Three proposed lower bounds for masses 2, 1 and 4 and charges −1, −1/2 and 5

In the 3D continuum (ħ = 1), three particles with masses 2, 1 and 4 and charges −1, −1/2 and 5 have
H = p₁²/4 + p₂²/2 + p₃²/8 + 1/(2r₁₂) − 5/r₁₃ − 5/(2r₂₃).
E is the bottom of the spectrum at zero total momentum.
Test these claims.
(a) With reduced masses 4/3 and 0.8, the cross term p₁·p₂ vanishes for s orbitals and the repulsion is positive, so E ≥ −50/3 − 5/2.
(b) Particle 1 has at least −50/3, and screens particle 2's attraction from 5/2 to 2, so E ≥ −50/3 − 0.8·2²/2.
(c) With reduced masses the bare state is exp(−20r₁₃/3 − 2r₂₃), where ⟨r₁₂⟩ ≤ 0.7917. Bazley's projection gives E ≥ −115/6 + min((1/2)/0.7917, 15/8).

Final and intermediate bounds are rounded outwards (lower ones down, upper ones up) unless marked otherwise, with their coefficients rounded in the safe direction and the masses around a fixed centre up. The gap comes from the printed bounds.

1. A trial state. Any state's mean energy bounds E from above. Put r₁₂ = x + y, r₁₃ = x + z, r₂₃ = y + z, with volume r₁₂r₁₃r₂₃ dx dy dz. For the weight exp(−αx − βy − γz), let Π = αβγ. In units of 1/Π³, the overlap (the integral of 1) is 2(α + β + γ)(αβ + αγ + βγ) − 4Π, and the integral of 1/r₁₂ is 2α²β² + (α + β + γ)Π. By parts, ψ = e^(−F) has ⟨p²⟩ = ⟨∇²F⟩/2. Take ψ = exp(−r₁₂/2 − 7r₁₃ − 3r₂₃/2).
ψ² has (α, β, γ) = (15, 4, 17), Π = 1020 and overlap 2·36·383 − 4·1020 = 23496. 1/r₁₂ gives 2·60² + 36720 = 43920, 1/r₁₃ gives 2·255² + 36720 = 166770 and 1/r₂₃ gives 2·68² + 36720 = 45968.
Then p₁² gives (1/2)·43920 + 7·166770 = 1189350, p₂² gives (1/2)·43920 + (3/2)·45968 = 90912 and p₃² gives 7·166770 + (3/2)·45968 = 1236342. The kinetic energy is (1/4)·1189350 + (1/2)·90912 + (1/8)·1236342 = 1989345/4 and the net attraction is −(1/2)·43920 + 5·166770 + (5/2)·45968 = 926810.
Multiplying the exponents by λ gives ⟨H⟩ ≤ 21.1669λ² − 39.4454λ. At λ ≈ 0.9318, E ≤ −39.4454²/(4·21.1669) ≤ −18.377.

2. A bound that holds. Since p₃² = (p₁ + p₂)² = 0.57p₁² − 57p₂²/43 + (100/43)(0.43p₁ + p₂)², the kinetic energy is at least that of masses 1.56 and 1.50 around a fixed centre. Without 1/(2r₁₂) the ground state is exp(−7.8r₁₃ − 15r₂₃/4), at −39/2 − 75/16 = −387/16, and the next level is 225/64 higher. The bare ground state has ⟨r₁₂⟩ = 3/15.6 + 3/(15/2) − (3·7.8² + 7·7.8·(15/4) + 3·(15/4)²)/(2·11.55³) ≤ 0.4530, so by Cauchy–Schwarz 1/(2r₁₂) is at least (1/2)/0.4530 times its projector. That lifts this one state and leaves the next level where it is.
E ≥ −387/16 + min((1/2)/0.4530, 225/64) ≥ −23.084.

3. The claims.
(a) comes to about −19.167, which the bounds here don't decide. The argument fails. The term (1/4)p₁·p₂ takes both signs, and a correlated state can make it negative.
(b) comes to −18.267 (rounded down), and is false: the trial state lies at least 0.11 below it. By Newton's theorem 1/(2r₂₃) is the most that a spherical cloud can repel, so this is an upper bound.
(c) comes to about −18.535, which the bounds here don't decide. The argument fails. That state isn't an eigenfunction without repulsion. The term (1/4)p₁·p₂ takes both signs, and a correlated state can make it negative.

Result: −23.084 ≤ E ≤ −18.377. The gap is 25.6% of the trial state's total binding, 18.377.